Chiral 3-state clock chain, with J₁, J₂, J₃, D₂ and D₃

An infinite chain has angles φ that are multiples of 120°. The energy is the sum over i of w = J₁·2cos(φᵢ − φᵢ₋₁) + J₂·2cos(φᵢ − φᵢ₋₂) + J₃·2cos(φᵢ − φᵢ₋₃) + D₂·2cos(φᵢ − φᵢ₋₂ − 120°) + D₃·2cos(φᵢ − φᵢ₋₃ − 120°). Bound the least energy per site, E₀, over all sequences, for (J₁, J₂, J₃, D₂, D₃) = (−2, −2, −4, 1, −7), (1, 2, 1, −1, −1) and (2, 4, 3, 2, 2).

Only the turns φᵢ − φᵢ₋₁ matter. Write each as a digit, in units of 120°. A sequence is a walk v → v′ on 9 states, the last two symbols, and w(x) is the cost of appending x. For any function u, u(v′) − u(v) telescopes, so E₀ ≥ min [w + u(v′) − u(v)] over all steps. Any cycle's mean cost is an upper bound, and the best u reaches the minimum mean cycle.

For (−2, −2, −4, 1, −7), no step is cheaper than appending 0 to 10, so E₀ ≥ −4 − 4 + 4 − 1 − 14 = −19. Let fₖ(v) = min [w + fₖ₋₁(v′)], with f₀ = 0, be the least cost of k steps from v.

v | w(0) | w(1) | w(2) | f₁ | f₂ | f₃ | f₄
00 | −10 | −4 | 14 | −10 | −20 | −33 | −43
01 | −10 | 14 | −4 | −10 | −29 | −39 | −49
02 | 8 | −4 | −4 | −4 | −17 | −24 | −37
10 | −19 | 17 | 2 | −19 | −29 | −39 | −52
11 | 11 | 2 | −13 | −13 | −26 | −33 | −46
12 | −4 | −13 | 17 | −13 | −20 | −33 | −46
20 | 2 | 5 | −7 | −7 | −11 | −24 | −34
21 | −1 | −7 | 8 | −7 | −20 | −33 | −40
22 | −13 | 8 | 5 | −13 | −20 | −24 | −37

Cutting the walk into free pieces of k steps gives E₀ ≥ min fₖ/k = −19, −29/2, −13, −13. Karp's algorithm finds the cycle (001), which gives E₀ ≤ −11, leaving gaps of 32%, 14%, 8.0%, 8.0%. Gaps are relative to the full range of the energy per site, from the minimum to the maximum mean cycle, 25. Take u = min [fₖ + 11k] over k = 0 to 4. Then no excess Δ = w + u(v′) − u(v) + 11 is negative:

v | u | Δ(0) | Δ(1) | Δ(2)
00 | 0 | 1 | 0 | 25
01 | −7 | 0 | 28 | 12
02 | 0 | 19 | 7 | 5
10 | −8 | 0 | 29 | 21
11 | −4 | 18 | 13 | 0
12 | −2 | 9 | 0 | 28
20 | 0 | 13 | 9 | 4
21 | 0 | 2 | 0 | 17
22 | −2 | 0 | 21 | 16

Δ vanishes along 01 → 10 → 00 → 01, which repeats (001), so E₀ = J₁ − J₃ + D₂ + 2D₃ = −11. The only other such cycle, (112), shares no state with it, so there is no residual entropy. Now vary J₂ alone. As E₀ is concave, certificates at the crossings and limits (not shown) prove the whole table.

a ground state | E₀ | range
(0) | 2J₂ − 6 | J₂ ≤ −3
(112) | J₂ − 9 | −3 ≤ J₂ ≤ −2
(001) | −11 | −2 ≤ J₂ ≤ 1
(022) | −10 − J₂ | J₂ ≥ 1

For (1, 2, 1, −1, −1), no step is cheaper than appending 1 to 00, so E₀ ≥ −1 − 2 − 1 − 2 − 2 = −8.

v | w(0) | w(1) | w(2) | f₁ | f₂ | f₃ | f₄
00 | 10 | −8 | −2 | −8 | −13 | −18 | −23
01 | −5 | −2 | 7 | −5 | −10 | −15 | −20
02 | 1 | 7 | −8 | −8 | −10 | −15 | −23
10 | 4 | −5 | 1 | −5 | −10 | −15 | −20
11 | −2 | 1 | 1 | −2 | −7 | −12 | −17
12 | 4 | 1 | −5 | −5 | −7 | −12 | −20
20 | 7 | −2 | −5 | −5 | −13 | −15 | −20
21 | 1 | −5 | 4 | −5 | −7 | −12 | −17
22 | −2 | 4 | −2 | −2 | −7 | −15 | −17

So E₀ ≥ min fₖ/k = −8, −13/2, −6, −23/4. Karp's algorithm finds the cycle (01), which gives E₀ ≤ −5, leaving gaps of 20%, 10%, 6.7%, 5.0%. Gaps are relative to the full range, 15. Take u = min [fₖ + 5k] over k = 0 to 4. Then no excess Δ = w + u(v′) − u(v) + 5 is negative:

v | u | Δ(0) | Δ(1) | Δ(2)
00 | −3 | 15 | 0 | 3
01 | 0 | 0 | 3 | 12
02 | −3 | 6 | 15 | 0
10 | 0 | 6 | 0 | 3
11 | 0 | 3 | 6 | 6
12 | 0 | 6 | 6 | 0
20 | −3 | 12 | 6 | 0
21 | 0 | 6 | 0 | 9
22 | 0 | 0 | 9 | 3

Δ vanishes along 01 → 10 → 01, which repeats (01), so E₀ = (J₁ − 2J₂ − 2J₃ + 4D₂ + D₃)/2 = −5. The only other such cycle, (022), shares no state with it, so there is no residual entropy. Now vary D₂ alone.

a ground state | E₀ | range
(01) | 2D₂ − 3 | D₂ ≤ −1
(022) | −5 | −1 ≤ D₂ ≤ 2
(02) | −3 − D₂ | D₂ ≥ 2

For (2, 4, 3, 2, 2), no step is cheaper than appending 2 to 00, so E₀ ≥ −2 − 4 − 3 − 2 − 2 = −13.

v | w(0) | w(1) | w(2) | f₁ | f₂ | f₃ | f₄
00 | 14 | −1 | −13 | −13 | −20 | −27 | −34
01 | 5 | −13 | 8 | −13 | −17 | −21 | −34
02 | −7 | 8 | −1 | −7 | −14 | −21 | −28
10 | 11 | −7 | −4 | −7 | −20 | −24 | −28
11 | −1 | −4 | 5 | −4 | −8 | −21 | −25
12 | 2 | 5 | −7 | −7 | −8 | −15 | −22
20 | 5 | 2 | −7 | −7 | −14 | −21 | −28
21 | 8 | −7 | −1 | −7 | −11 | −15 | −28
22 | −1 | −1 | 2 | −1 | −8 | −15 | −22

So E₀ ≥ min fₖ/k = −13, −10, −9, −17/2. Karp's algorithm finds the cycle (02), which gives E₀ ≤ −7, leaving gaps of 29%, 14%, 9.5%, 7.1%. Gaps are relative to the full range, 21. Take u = min [fₖ + 7k] over k = 0 to 4. Then no excess Δ = w + u(v′) − u(v) + 7 is negative:

v | u | Δ(0) | Δ(1) | Δ(2)
00 | −6 | 21 | 6 | 0
01 | −6 | 12 | 0 | 21
02 | 0 | 0 | 15 | 6
10 | −6 | 18 | 0 | 9
11 | 0 | 0 | 3 | 12
12 | 0 | 9 | 12 | 0
20 | 0 | 6 | 3 | 0
21 | 0 | 9 | 0 | 6
22 | 0 | 6 | 6 | 9

Δ vanishes along 02 → 20 → 02, which repeats (02), so E₀ = (J₁ − 2J₂ − 2J₃ − 2D₂ + D₃)/2 = −7. The only other such cycle, (011), shares no state with it, so there is no residual entropy. Now vary J₂ alone.

a ground state | E₀ | range
(12) | 2J₂ − 6 | J₂ ≤ −1
(122) | J₂ − 7 | −1 ≤ J₂ ≤ 2
(02) | −3 − J₂ | J₂ ≥ 2